The critical coupling of a confined well in two dimensions

(a) A particle in two dimensions is kept in r < 1, with ∂ψ/∂n = −2ψ at r = 1. It has H = p² − λv, with ħ = 1 and v = (1 − r²)². Enclose the coupling λ₁ above which it has a negative level.
(b) Enclose the coupling λ₁ above which it has a negative level with angular momentum ℓ = 1. The rest is as in (a).

Bounds are rounded outwards (lower ones down, upper ones up), and β is rounded up. Gaps and percentages come from the rounded numbers as printed.

(a) The lowest state f is radial. Here ∇²f = f″ + f′/r, with weight r. The wall sets f′(1) = −2f(1). Let G invert f ↦ −∇²f; here Grⁿ = ((n + 4)/2 − rⁿ⁺²)/((n + 2)²). Then 1/λ₁ is the top eigenvalue of the positive Birman–Schwinger operator K = Gv. The trace of K is (Gv)(0) = 1/2 − 3/8 + 1/9 = 17/72, so λ₁ ≥ 72/17 > 4.235.

For f > 0 and g = Kf, −∇²g = vf, so Barta's inequality and the Rayleigh quotient of g give inf f/g ≤ λ₁ ≤ ∫vfg/∫vg². Integrals use ∫rⁿ = 1/(n + 2) with the weight.

With f = 1, vf = 1 − 2r² + r⁴ and g = (1/72)h, where h = 17 − 18r² + 9r⁴ − 2r⁶.
  (17 − 18r² + 9r⁴ − 2r⁶)(f/g − 72/17) = 1296r²/17 − 648r⁴/17 + 144r⁶/17 = (81/17)r²(r² − 4)² + 63r⁶/17 ≥ 0
  ∫vfh = 17/2 − 13 + 31/3 − 19/4 + 13/10 − 1/6 = 133/60
  ∫vh² = 289/2 − 595/2 + 2143/6 − 283 + 1567/10 − 367/6 + 229/14 − 11/4 + 2/9 = 38467/1260
So λ₁ ≥ 72/17 > 4.235 and λ₁ ≤ 72·(133/60)/(38467/1260) < 5.228.

By the trace, K's other eigenvalues are at most 17/72 − 38467/201096 ≤ 0.045 = β. This f has ∫vf² = 1/2 − 1/2 + 1/6 = 1/6, and Temple's inequality for K gives λ₁ ≥ (∫vfg − β∫vf²)/(∫vg² − β∫vfg) = (133/4320 − 0.045·(1/6))/(38467/6531840 − 0.045·(133/4320)) > 5.170.

So 5.170 ≤ λ₁ ≤ 5.228, a gap of 1.1% of λ₁ itself. Numerically (uncertified) λ₁ ≈ 5.2093. On the same scale the lower bounds 4.235, 4.235 and 5.170 miss it by 19%, 19% and 0.75%, and the upper by 0.36%.

(b) Writing ψ = re^(iθ)f(r) makes f a radial function in 4 dimensions, with ∇²f = f″ + 3f′/r and weight r³. The wall sets f′(1) = −3f(1). Let G invert f ↦ −∇²f; here Grⁿ = ((n + 5)/3 − rⁿ⁺²)/((n + 2)(n + 4)). The trace of K is (Gv)(0) = 5/24 − 7/36 + 1/16 = 11/144, so λ₁ ≥ 144/11 > 13.09.

Integrals use ∫rⁿ = 1/(n + 4) with the weight.

With f = 1, vf = 1 − 2r² + r⁴ and g = (1/144)h, where h = 11 − 18r² + 12r⁴ − 3r⁶.
  (11 − 18r² + 12r⁴ − 3r⁶)(f/g − 13) = 1 + 234r² − 156r⁴ + 39r⁶ = 39r²(r² − 2)² + 1 + 78r² ≥ 0
  ∫vfh = 11/4 − 20/3 + 59/8 − 9/2 + 3/2 − 3/14 = 41/168
  ∫vh² = 121/4 − 319/3 + 1501/8 − 207 + 153 − 537/7 + 405/16 − 5 + 9/20 = 2671/1680
So λ₁ ≥ 13 and λ₁ ≤ 144·(41/168)/(2671/1680) = 59040/2671 < 22.11.

By the trace, K's other eigenvalues are at most 11/144 − 2671/59040 ≤ 0.032 = β. This f has ∫vf² = 1/4 − 1/3 + 1/8 = 1/24, and Temple's inequality for K gives λ₁ ≥ (∫vfg − β∫vf²)/(∫vg² − β∫vfg) = (41/24192 − 0.032·(1/24))/(2671/34836480 − 0.032·(41/24192)) > 16.10.

So 16.10 ≤ λ₁ ≤ 22.11, a gap of 28% of λ₁ itself. Numerically (uncertified) λ₁ ≈ 21.526. On the same scale the lower bounds 13.09, 13.00 and 16.10 miss it by 39%, 40% and 25%, and the upper by 2.7%.